Closing an energy window from both sides: 8 electrons in 7 orbitals of oxamide with the three bonds at N5 each 16° out of plane

Oxamide (C₂H₄N₂O₂, SMILES NC(=O)C(N)=O, with its heavy atoms numbered from the left), with the three bonds at N5 each 16° out of plane. Bond lengths in Å: N1–C2 1.34; C2–O3, C4–O6 1.21; C2–C4 1.54. We keep 8 electrons in 7 localized RHF/6-31G orbitals, and freeze the other 38. Filled in the mean field: 1 = σ(C2–C4), 2 = π(C4–O6), 3 = π(C2–O3), 4 = p(N1). Empty: 5 = π*(C4–O6), 6 = π*(N1–C2–O3), 7 = σ*(C2–C4).

H = Σ h_pq E_pq + ½ Σ (pq|rs)(E_pq E_rs − δ_qr E_ps), where E_pq = a_p†a_q + b_p†b_q, and a and b annihilate up and down electrons. Our bounds are for this finite model, defined by these rounded integrals, with h_pq = h_qp, (pq|rs) = (qp|rs) = (rs|pq) and all others zero. Repulsion integrals under 10 were replaced by their mean field. All energies are in millihartree.
h11 = −3515, h22 = −2584, h33 = −2706, h44 = −2614, h55 = −2310, h66 = −2569, h77 = −2558, h12 = 1, h13 = 1, h17 = −93, h23 = −53, h24 = −12, h25 = −133, h26 = 34, h34 = −158, h35 = −11, h36 = 207, h45 = −10, h46 = 114, h56 = 63, h57 = 1, h67 = −1
(11|11) = 708, (11|22) = 344, (11|33) = 342, (11|44) = 301, (11|55) = 436, (11|66) = 435, (11|77) = 636, (22|22) = 596, (22|33) = 182, (22|44) = 201, (22|55) = 493, (22|66) = 217, (22|77) = 353, (33|33) = 601, (33|44) = 270, (33|55) = 216, (33|66) = 487, (33|77) = 352, (44|44) = 587, (44|55) = 207, (44|66) = 380, (44|77) = 300, (55|55) = 534, (55|66) = 251, (55|77) = 438, (66|66) = 530, (66|77) = 437, (77|77) = 621
(12|12) = 11, (13|13) = 11, (15|15) = 28, (16|16) = 28, (17|17) = 154, (25|25) = 140, (34|34) = 13, (36|36) = 136, (46|46) = 73, (57|57) = 24, (67|67) = 24
(11|23) = 15, (11|25) = 88, (11|34) = 34, (11|36) = −86, (11|46) = −57, (11|56) = 14, (22|17) = −67, (22|24) = −10, (22|25) = −105, (22|26) = 27, (22|34) = 11, (22|35) = 19, (22|36) = −29, (22|45) = 15, (33|17) = 67, (33|25) = 29, (33|26) = −19, (33|34) = −15, (33|35) = −27, (33|36) = 107, (33|46) = −73, (44|17) = 47, (44|25) = 11, (44|26) = −11, (44|36) = −57, (44|45) = −19, (44|46) = 99, (55|17) = −101, (55|25) = 23, (55|26) = 19, (55|34) = 13, (55|35) = 20, (55|36) = −32, (55|45) = 13, (55|46) = −20, (55|56) = 11, (66|17) = 101, (66|25) = 32, (66|26) = −20, (66|34) = 17, (66|35) = −19, (66|36) = −24, (66|46) = −52, (66|56) = 11, (77|23) = 11, (77|25) = 77, (77|34) = 31, (77|36) = −75, (77|46) = −56, (77|56) = 19
(12|15) = 17, (12|57) = −15, (13|16) = −17, (13|67) = −14, (14|16) = −10, (15|27) = −13, (15|57) = −25, (16|37) = −13, (16|67) = 25, (17|25) = −31, (17|26) = −13, (17|34) = 11, (17|35) = −13, (17|36) = −30, (17|46) = −21, (25|56) = 11, (27|57) = 12, (34|36) = −37, (34|46) = −12, (36|56) = −11, (37|67) = −12

We want a narrow window on the energy E of the lowest singlet. Is the lower bound or the trial state more at fault? The variational 2-RDM (two-electron reduced density matrix) lower bound, or bootstrap, is a semidefinite program. Its unknowns are the one- and two-body moments (expectation values), and it minimizes ⟨H⟩ under conditions that the true state meets. The moments that it finds, the minimizer, need not be those of any state. They can be taken real, and averaged over spin rotations. We start with the sum rules ⟨N⟩ = 8, ⟨E_pq N⟩ = 8⟨E_pq⟩ and ⟨S²⟩ = 0, and with ⟨O†O⟩ ≥ 0 for every O that removes two electrons (the P condition), adds two (Q) or moves one (G). At each step we try further conditions, going on to larger ones, up to a limit, if none gains much. We shortlist them by their results, and from that list keep the cheapest that gains at least half as much as the best. We then try some larger trial states, and take the smallest that would gain more than that condition did. As if full CI were out of reach, we allow at most 416 coefficients.

For orbital 1, say, n1 = E11, m1 = 2 − n1, S1 is its spin, and z1, s1 and d1 project on zero, single and double occupation. A configuration lists the number of electrons in each orbital. The upper bound comes from a cheap configuration-interaction (CI) trial state, here CI in the configurations 2222000, 2022200, 2202020, 0222002, 2220020, 1122101 and 1212011, at −13911.385. Its main configurations, with their weights rounded down, are 2222000 95.6%, 2022200 1.7%, 2202020 1.5%, 0222002 0.56%, 2220020 0.30%, 1122101 0.10%. We start from the minimizer's likeliest configuration, and add others, now and later, in order of their gains in perturbation theory. Numbers are computed in floating point unless they are called proved. Proved bounds are rounded outwards. Unproved energies and gains can be off by 1 in their last digit, as we round them so that they add up. Working uses the printed numbers, an expectation value given without working uses the unrounded moments, and a 0 may be a small number rounded.

Step 1. P, Q and G give −13924.584, which leaves a gap of 13.199. We show a few of the moments, rounded, in units of 10⁻⁴. We mostly pick ones that differ a lot from the trial state's, or that a test below depends on.
moment | meaning | trial state | minimizer
n5 | electrons in π*(C4–O6) | 358 | 550
n6 | electrons in π*(N1–C2–O3) | 383 | 582
m1m2 | holes in σ(C2–C4) times holes in π(C4–O6) | 10 | 126
m1n6 | holes in σ(C2–C4) times electrons in π*(N1–C2–O3) | 10 | 162
m1n7 | holes in σ(C2–C4) times electrons in σ*(C2–C4) | 245 | 372
E52² | a pair from π(C4–O6) to π*(C4–O6) | −2578 | −3038
E63² | a pair from π(C2–O3) to π*(N1–C2–O3) | −2441 | −2877
Against the trial state, the minimizer changes the terms of H that move no electrons by +26.03. Among the others, it saves most on moving a pair from π(C4–O6) to π*(C4–O6) (−6.44), then a pair from π(C2–O3) to π*(N1–C2–O3) (−5.93), then a pair from σ(C2–C4) to σ*(C2–C4) (−3.33).
With K = n5 + n6 + n7 electrons excited, ⟨K(K − 1)⟩/⟨K⟩ would be 1 for double excitations alone. It is 1.00 in the trial state and 1.58 in the minimizer, whose excitations come in larger bunches.

Erdahl's T1 condition is ⟨O†O + OO†⟩ ≥ 0 for any sum O of products of three annihilators. The three-body terms cancel. T2 is like T1, but for products of a creator followed by two annihilators. The negative eigenvalues of the whole T1 matrix, over spin orbitals, add up to −1134 in those units, with most weight on products of the orbitals 167 (13%), 235 (8%), 157 (8%) and 367 (8%). Those of T2 add up to −6082, led by 3†17 (4%), 2†17 (4%), 7†25 (3%) and 1†17 (3%).

To find the numbered tests, we scan thousands of simple inequalities at the minimizer, and pick a few that it breaks, favouring short ones with a large estimated gain.

(1) This tests the amplitude for moving two electrons from σ(C2–C4) and π*(C4–O6) to π(C4–O6) and σ*(C2–C4) with the T2 operators u = E21a7, v = E27a1 and w = E57a7, writing (u,v) for ⟨u†v + vu†⟩.
(u,u) = ⟨m1 − ½ m1m2 − ½ m1n7 + ½ m2n7 − 2 S1·S2⟩ = 199 − ½(126) − ½(372) + ½(101) − 2(−5) = 10.5
(v,v) = ⟨m1 − ½ m1m2 − ½ m1n7 + ½ m2n7 − 2 S2·S7⟩ = 199 − ½(126) − ½(372) + ½(101) − 2(6) = −11.5, which is already impossible
(w,w) = ⟨½ n5 + d7 − ½ n5n7⟩ = ½(550) + 87 − ½(116) = 304
(u,v) = ⟨−½ m1 + ¼ m1m2 + ¼ m1n7 − ¼ m2n7 + S1·S2 − S1·S7 + S2·S7⟩ = −½(199) + ¼(126) + ¼(372) − ¼(101) + (−5) − (−15) + 6 = 15.75
(u,w) = ⟨½ E21E75⟩ = ½(253) = 126.5
(v,w) = ⟨−½ E21E75 − ½ E71E25⟩ = −½(253) − ½(−111) = −71
For O = 2u − v − w, (O,O) = 4(10.5) + (−11.5) + 304 − 4(15.75) − 4(126.5) + 2(−71) = −376.5, which is impossible. The trial state gives 62.

(2) An odd number of electrons in σ(C2–C4), π*(N1–C2–O3) and σ*(C2–C4) leaves a net spin. With Y = m1 − n6 − n7 + 1 and T = S1 + S6 + S7, Y + 2Tz is odd, so its square is at least 1, and averaging over rotations gives 3Y² + 4T² ≥ 3.
⟨Y²⟩ = ⟨1 + 3 m1 − n6 − n7 + 2 z1 + 2 d6 + 2 d7 − 2 m1n6 − 2 m1n7 + 2 n6n7⟩ = 10000 + 3(199) − 582 − 197 + 2(90) + 2(264) + 2(87) − 2(162) − 2(372) + 2(105) = 9842
⟨T²⟩ = ⟨¾ s1 + ¾ s6 + ¾ s7 + 2 S1·S6 + 2 S1·S7 + 2 S6·S7⟩ = ¾(19) + ¾(54) + ¾(24) + 2(6) + 2(−15) + 2(−8) ≈ 39
⟨3Y² + 4T² − 3⟩ = 3(9842) + 4(39) − 30000 = −318, which is impossible. The trial state gives 43.

Braces limit O to some orbitals. Three sets in braces give the orbitals for each of O's three factors. Doublet or quartet limits O to that spin. We can ask that a few orbitals have a positive reduced density matrix, with only the electron numbers and spins that the other orbitals can complete. Its higher moments are new unknowns, shared with any other condition on those orbitals.
A condition's cost is its number of Lagrange multipliers: one for an equation or inequality, and r(r + 1)/2 for each spin block with r rows, which makes 3724 for P, Q and G. Its least eigenvalue is that of its matrix at the current minimizer, in the moments' units, with a row for each distinct product of operators. Its gain is the rise in the bound when we add it and solve again. A density matrix has a row for each allowed state. Higher moments are chosen to make the least eigenvalue as large as possible, even where kept conditions share them.
To search for good orbitals for a type of condition, we estimate the gains of many choices, solve with up to three of the most promising, and list the best. Other candidates may just take the orbitals of a numbered test. In all we solve with 13 conditions, and list 7.
condition | cost | least eigenvalue | gain
(2) alone | 1 | – | 0.116
T2 on {2,5}†{7}{1,7} | 24 | −26 | 0.792
T2 on {1,7} | 39 | −0.75 | 0.004
density matrix of {1,6,7} | 105 | −1.2 | 0.659
T1 on {1,2,5,7} | 220 | −29 | 1.765
quartet T2 on {1,2,5,7} | 300 | −24 | 1.612
T2 on {1,2,5}†{1,7}{1,5,7} | 345 | −29 | 1.438
We keep T1 on {1,2,5,7}, and the gap falls to 11.434.

We can also lower the upper bound. The trial state has 9 coefficients, one for each spin-adapted configuration, and we try some with more.
trial state | coefficients | fall in energy
CI with no singly occupied orbital (DOCI) | 35 | −0.720
CISD (up to two electrons moved from 2222000) | 91 | 4.950
CI with at most two singly occupied orbitals | 245 | 2.368
CISDT (up to three electrons moved from 2222000) | 255 | 5.357
We move to CISD (up to two electrons moved from 2222000), at −13916.335, and the gap falls to 6.484.

Step 2.
moment | meaning | trial state | minimizer
m1m3 | holes in σ(C2–C4) times holes in π(C2–O3) | 12 | 152
m1n6 | holes in σ(C2–C4) times electrons in π*(N1–C2–O3) | 23 | 189
m3n5 | holes in π(C2–O3) times electrons in π*(C4–O6) | 12 | 216
n5n6 | electrons in π*(C4–O6) times electrons in π*(N1–C2–O3) | 9 | 250
E63² | a pair from π(C2–O3) to π*(N1–C2–O3) | −2597 | −2867
⟨K(K − 1)⟩/⟨K⟩ is 1.55, against 0.96 in the trial state.

The negative eigenvalues of T1 add up to −862, led by 167 (17%), 235 (12%), 367 (8%) and 125 (6%). Those of T2 add up to −4125, led by 3†17 (5%), 6†25 (4%), 6†36 (3%) and 3†16 (3%).

(3) An odd number of electrons in σ(C2–C4), π*(N1–C2–O3) and σ*(C2–C4) leaves a net spin. With Y = m1 − n6 − n7 + 1 and T = S1 − S6 + S7, Y + 2Tz is odd, so 3Y² + 4T² ≥ 3.
⟨Y²⟩ = ⟨1 + 3 m1 − n6 − n7 + 2 z1 + 2 d6 + 2 d7 − 2 m1n6 − 2 m1n7 + 2 n6n7⟩ = 10000 + 3(195) − 585 − 178 + 2(82) + 2(266) + 2(71) − 2(189) − 2(329) + 2(101) = 9826
⟨T²⟩ = ⟨¾ s1 + ¾ s6 + ¾ s7 − 2 S1·S6 + 2 S1·S7 − 2 S6·S7⟩ = ¾(32) + ¾(54) + ¾(35) − 2(9) + 2(−16) − 2(−9) ≈ 59
⟨3Y² + 4T² − 3⟩ = 3(9826) + 4(59) − 30000 = −286, which is impossible. The trial state gives 185. Mixing in 286/471 ≈ 61% of the trial state would repair it, so alone it can close at most that much of the gap.

(4) This tests the amplitude for moving two electrons from σ(C2–C4) and π*(N1–C2–O3) to π(C2–O3) and σ*(C2–C4) with the T2 operators u = E31a7, v = E37a1 and w = E67a7.
(u,u) = ⟨m1 − ½ m1m3 − ½ m1n7 + ½ m3n7 − 2 S1·S3⟩ = 15
(v,v) = ⟨m1 − ½ m1m3 − ½ m1n7 + ½ m3n7 − 2 S3·S7⟩ = −9, which is already impossible
(w,w) = ⟨½ n6 + d7 − ½ n6n7⟩ = 313
(u,v) = ⟨−½ m1 + ¼ m1m3 + ¼ m1n7 − ¼ m3n7 + S1·S3 − S1·S7 + S3·S7⟩ = 12
(u,w) = ⟨½ E31E76⟩ = 116
(v,w) = ⟨−½ E31E76 − ½ E71E36⟩ = −73
For O = 2u − 2v − w, (O,O) = 4(15) + 4(−9) + 313 − 8(12) − 4(116) + 4(−73) = −515, which is impossible. The trial state gives 203.

T2′ extends T2 by letting each of its two squares add its own single annihilators, on any of the same orbitals, to O.
We solve with 15 conditions, and list 8.
condition | cost | least eigenvalue | gain
(3) alone | 1 | – | 0.066
T2 on {3,6}†{7}{1,7} | 24 | −22 | 0.223
(3) for every choice of orbitals | 105 | – | 0.066
T1 on {1,7}{1,7}{2,3,4,5,6} | 225 | −37 | 1.121
T2′ on {3,4,6}†{1,7}{1,7} | 259 | −27 | 0.402
quartet T2 on {1,2,5,7} | 300 | −2.1 | 0.056
T2 on {1,3,7} | 423 | −21 | 0.232
T1 on {1,3,4,6,7} | 875 | −35 | 1.362
The last addition has cut the gain of quartet T2 on {1,2,5,7} from 1.612 to 0.056. We keep T1 on {1,7}{1,7}{2,3,4,5,6}, and the gap falls to 5.363.

trial state | coefficients | fall in energy
the same CI with 2002220, 0022202 and 0202022 added | 94 | 1.467
the same CI with 2002220, 0022202, 0202022, 2020220, 0220022, 1012211, 1102121 and 1220021 added | 101 | 1.838
multireference CISD (up to two electrons moved from 2222000 or 2022200) | 148 | 1.509
CISDT (up to three electrons moved from 2222000) | 255 | 0.407
We move to the same CI with 2002220, 0022202 and 0202022 added, at −13917.802, and the gap falls to 3.896.

Step 3.
moment | meaning | trial state | minimizer
m1n7 | holes in σ(C2–C4) times electrons in σ*(C2–C4) | 263 | 312
m3n5 | holes in π(C2–O3) times electrons in π*(C4–O6) | 27 | 246
n5n6 | electrons in π*(C4–O6) times electrons in π*(N1–C2–O3) | 23 | 260
E52² | a pair from π(C4–O6) to π*(C4–O6) | −2878 | −2986
E61² | a pair from σ(C2–C4) to π*(N1–C2–O3) | −254 | −581
Against the trial state, the minimizer changes the terms of H that move no electrons by +8.67. Among the others, it saves most on moving a pair from π(C4–O6) to π*(C4–O6) (−1.52), then two electrons from σ(C2–C4) and π(C4–O6) to π*(C4–O6) and σ*(C2–C4) (−1.12), then two electrons from σ(C2–C4) and π(C2–O3) to π*(N1–C2–O3) and σ*(C2–C4) (−1.09).
⟨K(K − 1)⟩/⟨K⟩ is 1.68, against 1.01 in the trial state.

The negative eigenvalues of T1 add up to −451, led by 257 (7%), 356 (7%), 235 (6%) and 366 (6%). Those of T2 add up to −3013, led by 6†36 (4%), 5†25 (3%), 3†17 (3%) and 1†36 (3%).

(5) This tests the amplitude for moving a pair from σ(C2–C4) to π*(N1–C2–O3) with the T2′ operators u = n7a6, v = m1a6 and w = E61a1.
(u,u) = ⟨n7 + 2 d7⟩ = 174 + 2(64) = 302
(v,v) = ⟨m1 + 2 z1⟩ = 191 + 2(74) = 339
(w,w) = ⟨1 − m1 − ½ n6 + z1 + ½ m1n6⟩ = 10000 − 191 − ½(565) + 74 + ½(173) = 9687
(u,v) = ⟨m1n7⟩ = 312
(u,w) = 0
(v,w) = ⟨E61²⟩ = −581
For O = 19u − 19v − w, (O,O) = 361(302) + 361(339) + 9687 − 722(312) − 38(0) + 38(−581) = −6254, which is impossible. The trial state gives 5104.

We solve with 18 conditions, and list 9.
condition | cost | least eigenvalue | gain
(5) with any coefficients | 6 | −9.1 | 0.057
T1 on {7}{1,5,6}{1,5,6} | 51 | −8.2 | 0.175
T2′ on {1,6,7} | 606 | −4.7 | 0.077
T1 on {1,3,4,6,7} | 875 | −17 | 0.403
T2 on {2,3,5,6}†{5,6}{2,3,5} | 1200 | −22 | 0.144
quartet T2 on {1,2,5,6,7} | 1275 | −12 | 0.420
density matrices of {1,2,6,7} and {1,5,6,7} | 1804 | −0.44 | 0.758
T2 on {1,3,6,7} | 2380 | −19 | 0.217
T1 on {1,3,4,5,6,7} | 2695 | −21 | 0.796
We keep T1 on {1,3,4,6,7}, and the gap falls to 3.493.

trial state | coefficients | fall in energy
the same CI with 2020220, 0220022 and 1012211 added | 98 | 0.268
the same CI with 2020220, 0220022, 1012211, 2021210, 1102121, 1220021, 1022201 and 0122102 added | 104 | 0.502
multireference CISD (up to two electrons moved from 2222000 or 2022200) | 148 | 0.042
multireference CISD (up to two electrons moved from 2222000, 2022200 or 2202020) | 202 | 0.629
We move to the same CI with 2020220, 0220022, 1012211, 2021210, 1102121, 1220021, 1022201 and 0122102 added, at −13918.304, and the gap falls to 2.991.

Step 4.
moment | meaning | trial state | minimizer
m2n6 | holes in π(C4–O6) times electrons in π*(N1–C2–O3) | 32 | 240
m3n5 | holes in π(C2–O3) times electrons in π*(C4–O6) | 28 | 237
n5n6 | electrons in π*(C4–O6) times electrons in π*(N1–C2–O3) | 27 | 244
E52² | a pair from π(C4–O6) to π*(C4–O6) | −2916 | −2986
E63² | a pair from π(C2–O3) to π*(N1–C2–O3) | −2748 | −2813
⟨K(K − 1)⟩/⟨K⟩ is 1.55, against 1.02 in the trial state.

The negative eigenvalues of T1 add up to −332, led by 257 (11%), 256 (9%), 125 (9%) and 356 (9%). Those of T2 add up to −2133, led by 5†25 (5%), 6†36 (4%), 2†25 (3%) and 7†25 (3%).

We solve with 10 conditions, and list 5.
condition | cost | least eigenvalue | gain
T2 on {1,2,3,5,6}†{1}{1,2,3,4,5,6,7} | 2610 | −12 | 0.343
T1 on {1,2,3,5,6,7} | 2695 | −15 | 0.667
T1 on {1,3,4,5,6,7} | 2695 | −8.6 | 0.393
T1 on {1,2,6}{3,5,6,7}{1,2,3,4,5,7} | 3951 | −13 | 0.510
quartet T2 on {1,2,3,5,6,7} | 4095 | −19 | 0.783
We keep T1 on {1,2,3,5,6,7}, and the gap falls to 2.324.

trial state | coefficients | fall in energy
the same CI with 1211021, 0212012 and 2102120 added | 108 | 0.133
the same CI with 1211021, 0212012, 2102120, 1202021, 2012210, 1021211, 0022220 and 1202111 added | 115 | 0.269
multireference CISD (up to two electrons moved from 2222000, 2022200 or 2202020) | 202 | 0.127
The condition gained more, so the trial state stays.

Step 5.
moment | meaning | trial state | minimizer
m2m3 | holes in π(C4–O6) times holes in π(C2–O3) | 17 | 204
m2n6 | holes in π(C4–O6) times electrons in π*(N1–C2–O3) | 32 | 233
n5n6 | electrons in π*(C4–O6) times electrons in π*(N1–C2–O3) | 27 | 243
E52² | a pair from π(C4–O6) to π*(C4–O6) | −2916 | −2986
E63² | a pair from π(C2–O3) to π*(N1–C2–O3) | −2748 | −2809
Against the trial state, the minimizer changes the terms of H that move no electrons by +5.97. Among the others, it saves most on moving a pair from π(C4–O6) to π*(C4–O6) (−0.97), then a pair from π(C2–O3) to π*(N1–C2–O3) (−0.82), then an electron from π*(C4–O6) to π*(N1–C2–O3) (−0.78).
⟨K(K − 1)⟩/⟨K⟩ is 1.57, against 1.02 in the trial state.

The negative eigenvalues of T1 add up to −129, led by 257 (21%), 245 (7%), 466 (7%) and 356 (7%). Those of T2 add up to −1515, led by 5†25 (4%), 6†36 (4%), 4†36 (3%) and 1†17 (3%).

We solve with 10 conditions, and list 5.
condition | cost | least eigenvalue | gain
T1 on {2,3,4,5,6} | 875 | −8.2 | 0.094
T2 on {3,4,5,6} | 2380 | −18 | 0.121
quartet T2 on {1,2,3,5,6,7} | 4095 | −7.7 | 0.439
T1 on {3,4,5,6,7}{3,4,5,6,7}{1,2,4,5,6,7} | 4560 | −6.4 | 0.185
T2′ on {3,4,5,6}†{4,5,6}{2,3,4,5,6} | 5131 | −24 | 0.252
We keep quartet T2 on {1,2,3,5,6,7}, and the gap falls to 1.885.

trial state | coefficients | fall in energy
the same CI with 1211021, 0212012 and 2102120 added | 108 | 0.133
the same CI with 1211021, 0212012, 2102120, 1202021, 2012210, 1021211, 0022220 and 1202111 added | 115 | 0.269
multireference CISD (up to two electrons moved from 2222000, 2022200 or 2202020) | 202 | 0.127
The condition gained more, so the trial state stays.

We stop here, at our limit of five steps.

These five additions cost 8110. Leaving out each addition in turn would lose 0.000, 0.003, 0.110, 0.323 and 0.439. So T1 on {1,2,5,7} could now be dropped. For comparison, with the last trial state, P, Q and G would leave 1.914 with all of T1 at a cost of 6958, or 0.514 with all of T2′ at a cost of 74781.

For the conditions that we kept, the Lagrange multipliers write H as a constant plus terms with nonnegative expectation values (a sum-of-squares certificate, too long to print). Rounding them and the trial state, checking in exact arithmetic and rounding the result outwards proves −13920.190 ≤ E ≤ −13918.304.
Evaluating the certificate in the trial state shows where the remaining gap is, rounded so as to add up: 0.073 in P, 0.216 in Q, 1.061 in G, 0.041 in T1 on {1,7}{1,7}{2,3,4,5,6}, 0.098 in T1 on {1,3,4,6,7}, 0.124 in T1 on {1,2,3,5,6,7} and 0.272 in quartet T2 on {1,2,3,5,6,7}. The other condition has under 0.001. Full CI, which is affordable here, gives −13918.737, so 0.433 of the gap is the trial state's own error.